Thermal correlation of the spin-½ transverse-field Ising ferromagnet on the pyrochlore lattice at T = 5

The infinite pyrochlore lattice has sites A, B, C and D in each cell (x,y,z). The bonds are A–B, A–B(−1,0,0), A–C, A–C(0,−1,0), A–D, A–D(0,0,−1), B–C, B–C(1,−1,0), B–D, B–D(1,0,−1), C–D, C–D(0,1,−1) and their translates, where a bare letter means cell 0. Each site has Pauli matrices X, Y, Z, and H is the sum of −XᵢXⱼ over bonds and −(1/2) Zᵢ over sites. Bound ⟨X₁X₂⟩, where spin 1 is on A and spin 2 is on B, in any equilibrium state at temperature T = 5 that has all of H's symmetries.

Bounds are rounded outwards (lower ones down, upper ones up), unless marked "about". Gaps come from the printed numbers.

In equilibrium no local operator a can lower the free energy, which gives the energy–entropy balance ⟨a†[H,a]⟩/T ≥ ⟨a†a⟩ ln(⟨a†a⟩/⟨aa†⟩). The right side is convex, and so at least its tangent (1 + t)⟨a†a⟩ − c⟨aa†⟩ whenever c ≥ eᵗ.

Number the nearby sites 3 = B(−1,0,0), 4 = C, 5 = C(0,−1,0), 6 = D, 7 = D(0,0,−1), 8 = A(1,0,0), 9 = C(1,−1,0), 10 = D(1,0,−1). Then [H, X₁] = −iY₁ and [H, Z₁] = 2iY₁X₂ + 2iY₁X₃ + 2iY₁X₄ + 2iY₁X₅ + 2iY₁X₆ + 2iY₁X₇, and so on. Symmetry, with complex conjugation, reduces the averages needed below to m₁ = ⟨X₁X₂⟩, m₂ = ⟨Y₁Y₂⟩, m₃ = ⟨Z₁Z₂⟩, m₄ = ⟨X₂X₃⟩, m₅ = ⟨X₂X₅⟩ and m₆ = ⟨Z₁⟩. Each inequality is scaled to whole numbers.

For a lower bound:
a = Z₂ has ⟨a†a⟩ = 1, ⟨aa†⟩ = 1 and ⟨a†[H,a]⟩ = 12m₁, and with t = 0, c = 1 gives m₁ ≥ 0.
So m₁ ≥ 0.

For an upper bound:
a = X₁X₂ + Y₁Y₂ + Z₁Z₂ has ⟨a†a⟩ = 3 − 2m₁ − 2m₂ − 2m₃, ⟨aa†⟩ = 3 − 2m₁ − 2m₂ − 2m₃ and ⟨a†[H,a]⟩ = 24m₁ − 8m₄ − 16m₅, and with t = 0, c = 1 gives 3m₁ − m₄ − 2m₅ ≥ 0.
a = Z₂ + iX₁Y₂ − iY₁X₂ − Z₁ has ⟨a†a⟩ = 4 + 4m₁ + 4m₂ − 4m₃, ⟨aa†⟩ = 4 − 4m₁ − 4m₂ − 4m₃ and ⟨a†[H,a]⟩ = 8 + 64m₁ + 8m₂ − 8m₃ + 8m₄ + 16m₅, and with t = 2, c = 15/2 gives 49 − 73m₁ − 101m₂ − 49m₃ + 4m₄ + 8m₅ ≥ 0.
a = Z₂ + iX₁Y₂ + iY₁X₂ + Z₁ has ⟨a†a⟩ = 4 + 4m₁ − 4m₂ + 4m₃, ⟨aa†⟩ = 4 − 4m₁ + 4m₂ + 4m₃ and ⟨a†[H,a]⟩ = 8 + 64m₁ − 8m₂ + 8m₃ + 8m₄ + 16m₅ + 8m₆, and with t = 2, c = 15/2 gives 49 − 73m₁ + 101m₂ + 49m₃ + 4m₄ + 8m₅ + 4m₆ ≥ 0.
Added with weights 5, 1, 1, these make 98 − 131m₁ + 3m₄ + 6m₅ + 4m₆ ≥ 0. As no m exceeds 1 in size, m₁ ≤ 111/131, about 0.847.

Imposing this for every a on k connected sites, at 12 equally spaced t up to ±1.1, with stationarity and positive density matrices on k + 1 sites, is a semidefinite program. Gaps are relative to the last interval's midpoint, 0.551.
k | shapes of k sites | unknown averages | m₁ ≥ | m₁ ≤ | gap | time
1 | 1 | 4 | −0.002 | 1.000 | 182% | 0.08 s
2 | 1 | 23 | 0.061 | 0.994 | 169% | 0.2 s
3 | 3 | 190 | 0.107 | 0.994 | 161% | 5 s
The short upper bound above beats the rows k = 2 and 3, whose grid lacks its t = 0 and 2.

At k = 3, the range is [−0.334, 0.994] without the balance inequalities, [0.106, 0.994] with only the negative t, [0.098, 0.994] with only the positive t, and [0.105, 0.994] with four t up to ±0.9. Leaving out stationarity changes neither end by as much as 0.001. At other temperatures, with the t spaced to suit, it is [0.045, 0.075] at T = 20, [0.079, 0.265] at T = 10, [0.137, 0.994] at T = 5/2 and [0.155, 0.994] at T = 5/4.